The curvature of the energy in N for the Bose–Hubbard model on a bow tie

The bonds ⟨ij⟩ are 1–2, 1–3, 2–3, 3–4, 3–5, 4–5. N bosons have H = −Σ t(bᵢ†bⱼ + bⱼ†bᵢ) + Σ U nᵢ(nᵢ − 1)/2. With E(N) the lowest eigenvalue, is G = E(N + 1) + E(N − 1) − 2E(N) positive?
  (a) N = 2; t = 1 on 1–2, 4–5 and 2 elsewhere; U = 12
  (b) N = 2; t = 3 on 1–2, 4–5 and 1 elsewhere; U = −2 on site 3 and 12 elsewhere

Bounds are rounded outwards (lower ones down, upper ones up). Percentages come from the rounded numbers as printed.

(a) Take N = 1. Use the symmetric wavefunction ψ of the N positions, labelled by the sites' occupations. A hop from a site with n bosons then carries a factor n. No off-diagonal element is positive, so by Perron–Frobenius some ground state is nonnegative and has every symmetry. Up to the site permutations (1 4 2 5) and (1 2), the amplitudes (with their weights) are ψ₁ on 10000 (4), ψ₂ on 00100 (1). The weight w counts the configurations that share an amplitude, times N!/Π nᵢ!. H is symmetric for the squared norm Σ wψ², and ⟨H⟩ = Σ wψ(Hψ)/Σ wψ². On the amplitudes, H acts as
  (Hψ)₁ = −ψ₁ − 2ψ₂
  (Hψ)₂ = −8ψ₁
For any positive ψ, the lowest level is a weighted average of the entry-by-entry ratios Hψ/ψ, as the overlap of ψ with that nonnegative ground state shows. So the least ratio is a lower bound (Barta), while ⟨H⟩ is an upper bound. ψ = (17, 30) gives Hψ = (−77, −136), with ratios of about −4.53, −4.53. The least gives E(1) ≥ −68/15 ≥ −4.5334, and ⟨H⟩ = (−5236 − 4080)/(1156 + 900) = −2329/514 ≤ −4.5311.

Take N = 2. The amplitudes (with their weights) are ψ₁ on 20000 (4), ψ₂ on 11000 (4), ψ₃ on 10100 (8), ψ₄ on 10010 (8), ψ₅ on 00200 (1). Now
  (Hψ)₁ = 12ψ₁ − 2ψ₂ − 4ψ₃
  (Hψ)₂ = −2ψ₁ − 4ψ₃
  (Hψ)₃ = −2ψ₁ − 2ψ₂ − ψ₃ − 4ψ₄ − 2ψ₅
  (Hψ)₄ = −4ψ₃ − 2ψ₄
  (Hψ)₅ = −16ψ₃ + 12ψ₅
ψ = (10, 21, 34, 25, 28) gives Hψ = (−58, −156, −252, −186, −208), with ratios of about −5.8, −7.43, −7.41, −7.44, −7.43. The least gives E(2) ≥ −7.44, and ⟨H⟩ = (−2320 − 13104 − 68544 − 37200 − 5824)/(400 + 1764 + 9248 + 5000 + 784) ≤ −7.3849.

Take N = 3. The amplitudes (with their weights) are ψ₁ on 30000 (4), ψ₂ on 21000 (12), ψ₃ on 20100 (12), ψ₄ on 20010 (24), ψ₅ on 11100 (12), ψ₆ on 11010 (24), ψ₇ on 10200 (12), ψ₈ on 10110 (24), ψ₉ on 00300 (1). Now
  (Hψ)₁ = 36ψ₁ − 3ψ₂ − 6ψ₃
  (Hψ)₂ = −ψ₁ + 10ψ₂ − 2ψ₃ − 4ψ₅
  (Hψ)₃ = −2ψ₁ − 2ψ₂ + 12ψ₃ − 4ψ₄ − 2ψ₅ − 4ψ₇
  (Hψ)₄ = −2ψ₃ + 11ψ₄ − 2ψ₆ − 4ψ₈
  (Hψ)₅ = −4ψ₂ − 2ψ₃ − 4ψ₆ − 4ψ₇
  (Hψ)₆ = −2ψ₄ − 2ψ₅ − ψ₆ − 4ψ₈
  (Hψ)₇ = −4ψ₃ − 4ψ₅ + 11ψ₇ − 8ψ₈ − 2ψ₉
  (Hψ)₈ = −4ψ₄ − 4ψ₆ − 4ψ₇ − 2ψ₈
  (Hψ)₉ = −24ψ₇ + 36ψ₉
ψ = (2, 8, 11, 12, 31, 30, 25, 38, 14) gives Hψ = (−18, −68, −98, −102, −274, −268, −225, −344, −96), with ratios of about −9, −8.5, −8.91, −8.5, −8.84, −8.93, −9, −9.05, −6.86. The least gives E(3) ≥ −172/19 ≥ −9.0527, and ⟨H⟩ = (−144 − 6528 − 12936 − 29376 − 101928 − 192960 − 67500 − 313728 − 1344)/(16 + 768 + 1452 + 3456 + 11532 + 21600 + 7500 + 34656 + 196) ≤ −8.9489.

Hence G ≥ −9.0527 − 4.5334 − 2·(−7.3849) = 1.1837 and G ≤ −8.9489 − 4.5311 − 2·(−7.44) = 1.4, a range of 17% of the uncertified numerical value 1.295. So G > 0, and at any chemical potential μ strictly between −2.8515 and −1.6678, E − μN is lower at N = 2 than at 1 or 3.

(b) Take N = 1. Up to the site permutations (1 4 2 5) and (1 2), the amplitudes (with their weights) are ψ₁ on 10000 (4), ψ₂ on 00100 (1). Now
  (Hψ)₁ = −3ψ₁ − ψ₂
  (Hψ)₂ = −4ψ₁
ψ = (1, 1) gives Hψ = (−4, −4), and the ratios are all equal, so E(1) = −4.

Take N = 2. The amplitudes (with their weights) are ψ₁ on 20000 (4), ψ₂ on 11000 (4), ψ₃ on 10100 (8), ψ₄ on 10010 (8), ψ₅ on 00200 (1). Now
  (Hψ)₁ = 12ψ₁ − 6ψ₂ − 2ψ₃
  (Hψ)₂ = −6ψ₁ − 2ψ₃
  (Hψ)₃ = −ψ₁ − ψ₂ − 3ψ₃ − 2ψ₄ − ψ₅
  (Hψ)₄ = −2ψ₃ − 6ψ₄
  (Hψ)₅ = −8ψ₃ − 2ψ₅
ψ = (7, 13, 27, 33, 39) gives Hψ = (−48, −96, −206, −252, −294), with ratios of about −6.86, −7.38, −7.63, −7.64, −7.54. The least gives E(2) ≥ −84/11 ≥ −7.6364, and ⟨H⟩ = (−1344 − 4992 − 44496 − 66528 − 11466)/(196 + 676 + 5832 + 8712 + 1521) ≤ −7.6061.

Take N = 3. The amplitudes (with their weights) are ψ₁ on 30000 (4), ψ₂ on 21000 (12), ψ₃ on 20100 (12), ψ₄ on 20010 (24), ψ₅ on 11100 (12), ψ₆ on 11010 (24), ψ₇ on 10200 (12), ψ₈ on 10110 (24), ψ₉ on 00300 (1). Now
  (Hψ)₁ = 36ψ₁ − 9ψ₂ − 3ψ₃
  (Hψ)₂ = −3ψ₁ + 6ψ₂ − ψ₃ − 2ψ₅
  (Hψ)₃ = −ψ₁ − ψ₂ + 12ψ₃ − 2ψ₄ − 6ψ₅ − 2ψ₇
  (Hψ)₄ = −ψ₃ + 9ψ₄ − 6ψ₆ − 2ψ₈
  (Hψ)₅ = −2ψ₂ − 6ψ₃ − 2ψ₆ − 2ψ₇
  (Hψ)₆ = −6ψ₄ − ψ₅ − 3ψ₆ − 2ψ₈
  (Hψ)₇ = −2ψ₃ − 2ψ₅ − 5ψ₇ − 4ψ₈ − ψ₉
  (Hψ)₈ = −2ψ₄ − 2ψ₆ − 2ψ₇ − 6ψ₈
  (Hψ)₉ = −12ψ₇ − 6ψ₉
ψ = (1, 2, 4, 3, 7, 6, 16, 10, 37) gives Hψ = (6, −9, −35, −33, −72, −63, −179, −110, −414), with ratios of about 6, −4.5, −8.75, −11, −10.29, −10.5, −11.19, −11, −11.19. The least gives E(3) ≥ −414/37 ≥ −11.1892, and ⟨H⟩ = (24 − 216 − 1680 − 2376 − 6048 − 9072 − 34368 − 26400 − 15318)/(4 + 48 + 192 + 216 + 588 + 864 + 3072 + 2400 + 1369) ≤ −10.9052.

Hence G ≥ −11.1892 − 4 − 2·(−7.6061) = 0.023 and G ≤ −10.9052 − 4 − 2·(−7.6364) = 0.3676, a range of 132% of the numerical value 0.262. So G > 0, and at any chemical potential μ strictly between −3.6061 and −3.5831, E − μN is lower at N = 2 than at 1 or 3.